Two qubits with YY coupling, and two modes with transverse coupling

With Pauli matrices X, Y, Z and untruncated oscillators a and b, in units of a's quantum,
H = Z₁ + Z₂ + Y₁Y₂ + a†a + 2b†b + 0.4X₁(a + a†) + 0.6X₂(b + b†).
Bound the ground energy E from below, by sums of squares and by constraints on the ground state's moments.

Bounds are rounded outwards (lower ones down, upper ones up). Gaps and percentages come from the printed numbers, unless stated otherwise.

H is real and commutes with Z₁Z₂(−1)^(a†a + b†b). A Ritz state with up to 6 quanta gives E ≤ −2.36767541, which is S ≈ 0.132 below the uncoupled level at −2.236. Dropping the squares A†A with A = 0.4X₁ + a and 2A†A with A = 0.3X₂ + b leaves −0.34 + Z₁ + Z₂ + Y₁Y₂, so E ≥ −2.5761, a gap of 1.6 S.

Any other squares A†A may be dropped too, if what remains acts on the qubits alone. Letting A combine a, a†, b, b† and qubit operators of the same symmetry gives −2.3710, closing 98% of that gap. Further terms in A, the best pair first, with the runners-up in brackets:
Z₂b and Z₂b†: −2.3691, 99% closed (in their place, the pair with Z₁Z₂b would reach about −2.3696 and that with Z₁a −2.3697).
Z₁a and Z₁a†: −2.36780, 99.9% closed (in their place, the pair with Z₁Z₂a would reach about −2.36827 and that with Y₁Y₂a −2.36870).

Pruned and rounded, such a certificate is H = R + Σ Qᵢⱼvᵢ†vⱼ, with Q positive semidefinite and given by its lower triangle:
v = (X₁, iY₁, X₂, iY₂, a, b, Z₁a, Z₁a†, Z₂b, Z₂b†),
Q = [0.437; −0.5, 0.699; 0, −0.209, 0.433; −0.209, 0.5, −0.5, 0.731; 0, 0, 0, 0, 0.001; 0, 0, 0, 0, 0, 0.001; −0.116, 0.262, 0.019, 0.076, 0, 0, 0.965; −0.116, 0.138, −0.019, 0.076, 0, 0, 0, 0.034; 0.031, 0.097, −0.13, 0.441, 0, 0, −0.014, −0.005, 1.956; −0.031, 0.097, −0.13, 0.159, 0, 0, 0.005, 0.014, 0, 0.043].
Expanding reproduces H's terms with oscillators, for example:
X₁a: 0.262 + 0.138 = 0.4
X₂b: 0.441 + 0.159 = 0.6
a†a: 0.001 + 0.965 + 0.034 = 1
b†b: 0.001 + 1.956 + 0.043 = 2
iY₁a: 0.116 − 0.116 = 0
iY₂b: 0.13 − 0.13 = 0
Z₁X₂a: 0.019 − 0.019 = 0
iZ₁Y₂a: −0.076 + 0.076 = 0
X₁Z₂b: 0.031 − 0.031 = 0
iY₁Z₂b: −0.097 + 0.097 = 0
What remains is R = −2.377, so E ≥ −2.377. This short version closes 96% of the first gap.

Allowing every A that is linear in the oscillators is the same as minimizing ⟨H⟩ over moments of degree 2 with all ⟨A†A⟩ ≥ 0, and gives −2.367752. An eigenstate also has ⟨[H, O]⟩ = 0, which that optimum violates. Of the most violated cases, these four gain most, with shares from unrounded bounds:
[H, X₁a] = −0.4 − X₁a + 2iY₁a − 2iZ₁Y₂a has the mean 5.0e-4. Imposed alone, it closes under 1% of what is left.
[H, X₂b] = −0.6 − 2X₂b + 2iY₂b − 2iY₁Z₂b has the mean 5.6e-4. Imposed alone, it closes under 1% of what is left.
[H, X₁Z₂a] = −0.4Z₂ − X₁Z₂a + 2iY₁Z₂a − 1.2i(X₁Y₂ab + X₁Y₂b†a) has the mean −4.5e-4. Imposed alone, it closes under 1% of what is left.
[H, X₁X₂a²] = −0.8X₂a − 2X₁X₂a² + 2i(X₁Y₂a² + Y₁X₂a²) has the mean 8.9e-4. Imposed alone, it closes under 1% of what is left.
A ground state has ⟨O†[H, O]⟩ ≥ 0 as well, since O cannot lower its energy. The cases that limit the fourth moments are
O = a²: ⟨0.8X₁a†²a + 2a†²a²⟩ ≤ 0.
O = ab: ⟨0.6X₂a†b†a + 0.4X₁a†b†b + 3a†b†ab⟩ ≤ 0.
O = b²: ⟨1.2X₂b†²b + 4b†²b²⟩ ≤ 0.

In the table O runs over the products whose commutator fits the degree, and ⟨Oᵢ†[H, Oⱼ]⟩ is a positive matrix.
constraints | moments | lower bound | gap/S | time
degree 2: squares | 65 | −2.367752 | 5.8e-4 | 10 ms
and [H, O] | 65 | −2.367718 | 3.2e-4 | 20 ms
and O†[H, O] | 65 | −2.367718 | 3.2e-4 | 40 ms
degree 4: squares alone | 291 | −2.367752 | 5.8e-4 | 0.2 s
and O†[H, O] for O = a², ab, b² | 291 | −2.36767547 | 4.5e-7 | 0.2 s
and [H, O] | 291 | −2.36767544 | 2.3e-7 | 0.2 s
and O†[H, O] | 291 | −2.36767542* | 7.6e-8 | 0.6 s
*Proved, but the solver was too inaccurate to tell whether these constraints give more.
Squares of degree 4 alone gain nothing, as their quartic terms cannot cancel. The solver's residuals are bounded with the ground state's ‖aᵏψ‖ ≤ 0.4ᵏ and ‖bᵏψ‖ ≤ 0.3ᵏ, which follow from taking those powers for O. Maximizing ⟨H⟩ under the last row's constraints gives E ≤ −2.3676754 with no trial state.

With ⟨H⟩ held below the Ritz bound, the sixth row encloses these moments of the equal mixture of ground states:
moment | first row's optimum (uncertified) | proved
⟨Z₁⟩ | −0.872 | [−0.8725, −0.8724]
⟨Z₂⟩ | −0.865 | [−0.8653, −0.8652]
⟨Y₁Y₂⟩ | −0.420 | [−0.4203, −0.4202]
⟨X₁a⟩ | −0.128 | [−0.1275, −0.1274]
⟨X₂b⟩ | −0.141 | [−0.1413, −0.1412]
⟨a²⟩ | 0.051 | [0.0509, 0.0510]
⟨a†a⟩ | 0.019 | [0.0189, 0.0190]
⟨b†b⟩ | 0.022 | [0.0215, 0.0216]